Finite-size gap criteria for a qutrit chain with a matrix-product ground state

On an infinite chain with the states |0⟩, |1⟩, |2⟩, Ω has amplitudes ⋯A(s₁)A(s₂)⋯, where
A(0) = [[0,3], [−2,0]]
A(1) = [[1,0], [0,3]]
A(2) = [[0,2], [1,0]]
In H = Σhᵢ, each h projects 2 adjacent sites on the kernel of their density matrix in Ω. Bound the bulk gap Δ.

All bounds are rounded outwards (lower ones down, upper ones up). The percentage width comes from the printed bounds, as does the percentage after “at least”, which is rounded down.

The entries of A(s₁)A(s₂) give the 2-site states that occur in Ω:
(1,1): −6|00⟩ + 3|02⟩ + |11⟩ − 4|20⟩ + 2|22⟩
(1,2): 9|01⟩ + 3|10⟩ + 2|12⟩ + 6|21⟩
(2,1): −2|01⟩ − 6|10⟩ + 3|12⟩ + |21⟩
(2,2): −6|00⟩ − 4|02⟩ + 9|11⟩ + 3|20⟩ + 2|22⟩
They span 4 of 9 dimensions. Products of length 2 span all 2×2 matrices and 3 sites have exactly 4 zero-energy states. So on any longer stretch those differ only by their end indices, and Ω is the infinite chain's only one. The range of h is the orthogonal complement, spanned by these vectors:
2|02⟩ + 2|20⟩ + |22⟩; |00⟩ + 3|22⟩; 5|00⟩ + 5|02⟩ + 7|11⟩ − 3|20⟩ − 2|22⟩
|01⟩ − 3|10⟩ − 6|12⟩ + 2|21⟩; 6|01⟩ − 2|10⟩ + 3|12⟩ − 9|21⟩

H² is H plus anticommutators, and only those of overlapping terms can be negative. Projectors obey {h₁,h₂} ≥ −c(h₁ + h₂), where c² is the largest eigenvalue x < 1 of h₁h₂. Its distinct blocks with such an x above 0:
On the 14 states connected to |000⟩ h₁ and h₂ have ranks 8 and 8; x = 0.2831
On the 13 states connected to |001⟩ h₁ and h₂ have ranks 7 and 7; x = 0.2820
So c ≤ 0.533: H² ≥ (1 − 2c)H has coefficient −0.066 and fails.

Finite-size criteria. Let εₘ be the least nonzero level of m consecutive terms. Here ε₅ ≥ 0.2525, so for weights wⱼ the translates of (Σwⱼhⱼ)² sum to at least ε₅(Σwⱼ)²H/5, by Cauchy–Schwarz. That sum counts the products of terms n apart with weight qₙ = Σwⱼwⱼ₊ₙ. Compared with q₁H², it lacks only products of commuting terms, which are ≥ 0, and h² = h bounds its excess.
Knabe's flat weights: w = (1, 1, 1, 1, 1), q = (5, 4, 3, 2, 1), so 4H² + H ≥ (5²/5)·0.2525H, and Δ ≥ 0.0656.
Gosset and Mozgunov's j(m + 1 − j): w = (5, 8, 9, 8, 5), q = (259, 224, 154, 80, 25), so 224H² + 35H ≥ (35²/5)·0.2525H, and Δ ≥ 0.119.

The transfer map E(X) = ΣA(s)XA(s)ᵀ is [[1,13], [5,9]] on X₁₁,X₂₂ and [[3,−4], [−4,3]] on X₁₂,X₂₁. From (x + 4)(x + 1)(x − 7)(x − 14) = 0 its top eigenvalue is λ = 14, with left eigenvector L = diag(5, 13) and right R = diag(1, 1). The next in modulus is 7, so the correlation length is 1.44.

One site has density matrix [[97,0,4], [0,122,0], [4,0,33]]/252. A single mode Σₓe^(ikx)(Oₓ − ⟨O⟩)Ω is orthogonal to Ω, so Δ is at most its energy f/S, where f and S are the Fourier sums over all x of ⟨O₀†HOₓ⟩ and of the connected Cₓ = ⟨O₀†Oₓ⟩. Cₓ and S come from unrounded values:
O | ⟨O⟩ | C₀, C₁, C₂ | f | k | S | Δ ≤
|0⟩⟨0| | 97/252 | 0.237, 0.0355, −0.0101 | 0.333 + 0.0778 cos k | π/2 | 0.256 | 1.31
|0⟩⟨1| | 0 | 61/126, 97/1176, 181/2352 | 0.304 − 0.0716 cos k | 0 | 0.947 | 0.246
|0⟩⟨2| | 1/63 | 0.131, −244/3969, 0.0176 | 0.1154 − 0.05351 cos k | π | 0.3028 | 0.558
|1⟩⟨0| | 0 | 97/252, 97/1176, 181/2352 | 0.3986 − 0.009716 cos k | 0 | 0.8482 | 0.459
|1⟩⟨1| | 61/126 | 0.250, 260/3969, −0.0187 | 0.3190 + 0.2093 cos k | 2π/3 | 0.2145 | 1.000
|1⟩⟨2| | 0 | 11/84, 11/392, −97/7056 | 0.1356 + 0.05218 cos k | π/2 | 0.1543 | 0.879
|2⟩⟨0| | 1/63 | 0.385, −244/3969, 0.0176 | 0.552 − 0.0361 cos k | π | 0.557 | 1.06
|2⟩⟨1| | 0 | 61/126, 11/392, −97/7056 | 0.650 − 0.0385 cos k | π/3 | 0.536 | 1.18
|2⟩⟨2| | 11/84 | 803/7056, 23/7056, −23/24696 | 0.186 − 0.0155 cos k | 0 | 0.119 | 1.44
Optimizing a plane wave of one tensor B that replaces the A's on 1, 2, 3, 4, 5 sites (8, 24, 72, 216, 648 parameters, 3 s) gives Δ ≤ 0.1650, 0.16386, 0.16384, 0.16384, 0.16384 at k = 0.

The lower bounds from each length follow. A semidefinite program also finds a γ for which H² − γH splits into positive m-term pieces and positive distant products, so Δ ≥ γ.
m | largest matrix | εₘ ≥ | Knabe | Gosset–Mozgunov | unknowns in the program | γ | seconds
2 | 14 | 0.4678 | none | none | 9 | 0.131 | 0.02
3 | 41 | 0.3566 | 0.0349 | 0.0786 | 144 | 0.1608 | 0.08
4 | 122 | 0.2901 | 0.0534 | 0.107 | 1521 | 0.16334 | 3
5 | 365 | 0.2525 | 0.0656 | 0.119 | – | not run | 0.2

So 0.16334 ≤ Δ ≤ 0.16384, a width of 0.31% of the upper bound. The level ε₅ exceeds Δ by at least 54%.

Multiplying A(0) by t and rebuilding h gives these brackets, from γ on 4 terms and B on 4 sites:
t | correlation length | Δ
1/3 | 1.22 | 0.156 to 0.157
1/2 | 0.923 | 0.354 to 0.355
1 | 1.44 | 0.163 to 0.164
2 | 4.40 | 0.0169 to 0.0185
3 | 9.33 | 0 to 0.00187